Th⁷¹⁺ with a weaker or stronger exclusion principle

Th⁷¹⁺ (potassium-like thorium) has 19 electrons and a fixed nucleus, with H = Σᵢ(−½∇ᵢ² − 90/rᵢ) + W (continuum, nonrelativistic, atomic units), where W sums 1/rᵢⱼ over 171 pairs. Suppose that the electrons were fermions with g spin states: g = 2 is the real case, and g = 19 has the same lowest energy as bosons. Bound the lowest energy E(g) for g = 1, 2, 4, 5, 6 and 19.

Bounds on energies and on their ratios are rounded outwards (lower ones down, upper ones up). Gaps and percentages come from the printed numbers.

Without W, shell n holds gn² particles at −4050/n²:

g | shell populations | Σ 1/(2n²) | E(g) ≥
1 | 1, 4, 9, 5 | 53/32 | −13416
2 | 2, 8, 9 | 5/2 | −20250
4 | 4, 15 | 31/8 | −31388
5 | 5, 14 | 17/4 | −34425
6 | 6, 13 | 37/8 | −37463
19 | 19 | 19/2 | −76950

Smearing the 19 electrons to Gaussians of width s lowers their repulsion, and their difference from a screening charge (charges q shaped like exp(−r²/a²)) has a positive Coulomb energy. Dropping that square gives Onsager's inequality W ≥ Σᵢu(rᵢ) − D, with u(r) = maxₛ[Σq erf(r/√(a² + s²))/r − 1/(√(2π)s)] and D = ΣΣqq′/√(π(a² + a′²)). That leaves independent electrons, whose lowest levels we add up. This holds for every g, with g(2l + 1) places in each level of −½∇² − 90/r + u.

For g = 1, (q, a) = (2.3, 0.029), (8.2, 0.091), (8.4, 0.23) gives D ≤ 1121.03 and, per electron, the lower bounds 1s −3863.14, 2s −867.75, 2p³ −858.84, 3s −351.07, 3p³ −346.31, 3d⁵ −337.20, 4s −186.33, 4p³ −183.92, 4d −179.53, so E(1) ≥ −11301.03 − 1121.03 ≥ −12423. Hartree–Fock for 1s 2s 2p³ 3s 3p³ 3d⁵ 4s 4p³ 4d gives E(1) ≤ −12333.

For g = 2, (q, a) = (1.9, 0.017), (6.6, 0.048), (10.4, 0.14) gives D ≤ 1714.27 (the unrounded sum of self-energies near 84.7, 362, 308 and cross terms near 278, 158, 523) and, per electron, the lower bounds 1s² −3771.45, 2s² −826.75, 2p⁶ −810.37, 3s² −335.76, 3p⁶ −328.99, 3d −317.82, so E(2) ≥ −17021.90 − 1714.27 ≥ −18737. Hartree–Fock for [Ar] 3d gives E(2) ≤ −18551.

For g = 4, (q, a) = (2.8, 0.013), (7.1, 0.04), (9.1, 0.073) gives D ≤ 2992.84 and, per electron, the lower bounds 1s⁴ −3624.87, 2s⁴ −769.47, 2p¹¹ −741.99, so E(4) ≥ −25739.25 − 2992.84 ≥ −28733. Hartree–Fock for 1s⁴ 2s⁴ 2p¹¹ gives E(4) ≤ −28359.

For g = 5, (q, a) = (1.5, 0.0096), (2.9, 0.018), (8, 0.047), (6.6, 0.079) gives D ≤ 3141.19 and, per electron, the lower bounds 1s⁵ −3601.35, 2s⁵ −766.92, 2p⁹ −738.81, so E(5) ≥ −28490.64 − 3141.19 ≥ −31632. Hartree–Fock for 1s⁵ 2s⁵ 2p⁹ gives E(5) ≤ −31217.

For g = 6, (q, a) = (3.2, 0.011), (4.1, 0.026), (11.6, 0.066) gives D ≤ 3349.59 and, per electron, the lower bounds 1s⁶ −3572.46, 2s⁶ −763.68, 2p⁷ −734.77, so E(6) ≥ −31160.23 − 3349.59 ≥ −34510. Hartree–Fock for 1s⁶ 2s⁶ 2p⁷ gives E(6) ≤ −34046.

For g = 19, (q, a) = (2.7, 0.007), (10.3, 0.014), (6, 0.027) gives D ≤ 8923.53 (the unrounded sum of self-energies near 415, 3023, 532 and cross terms near 2005, 655, 2293) and, per electron, the lower bounds 1s¹⁹ −3162.92, so E(19) ≥ −60095.48 − 8923.53 ≥ −69020. Hartree–Fock for 1s¹⁹ gives E(19) ≤ −67673. By hand, 19 copies of exp(−ζr) with ζ = 90 − 5 × 18/16 = 84.375 give −19ζ²/2 ≤ −67631.

Each gap, split by evaluating the steps in the determinant, against its exchange and self-interaction energy X (uncertified):

g | gap | gap/upper bound's size | smearing loss | dropped square | the rest | X | gap/X
1 | 90 | 0.73% | 34 | 54 | 2 | 166 | 0.54
2 | 186 | 1.0% | 84 | 100 | 2 | 206 | 0.90
4 | 374 | 1.3% | 175 | 196 | 3 | 279 | 1.3
5 | 415 | 1.3% | 195 | 217 | 3 | 290 | 1.4
6 | 464 | 1.4% | 216 | 245 | 3 | 298 | 1.6
19 | 1347 | 2.0% | 584 | 755 | 8 | 496 | 2.7

Thomas–Fermi theory would make E proportional to g^(2/3), which ratios of the bounds can test.

g | (g/2)^(2/3) | E(g)/E(2), certified | that scaling is
1 | 0.630 | 0.658 to 0.670 | too small
4 | 1.587 | 1.513 to 1.549 | too large
5 | 1.842 | 1.666 to 1.706 | too large
6 | 2.080 | 1.817 to 1.861 | too large
19 | 4.486 | 3.611 to 3.721 | too large

So the exclusion principle costs Th⁷¹⁺ between 48936 and 50469 hartree.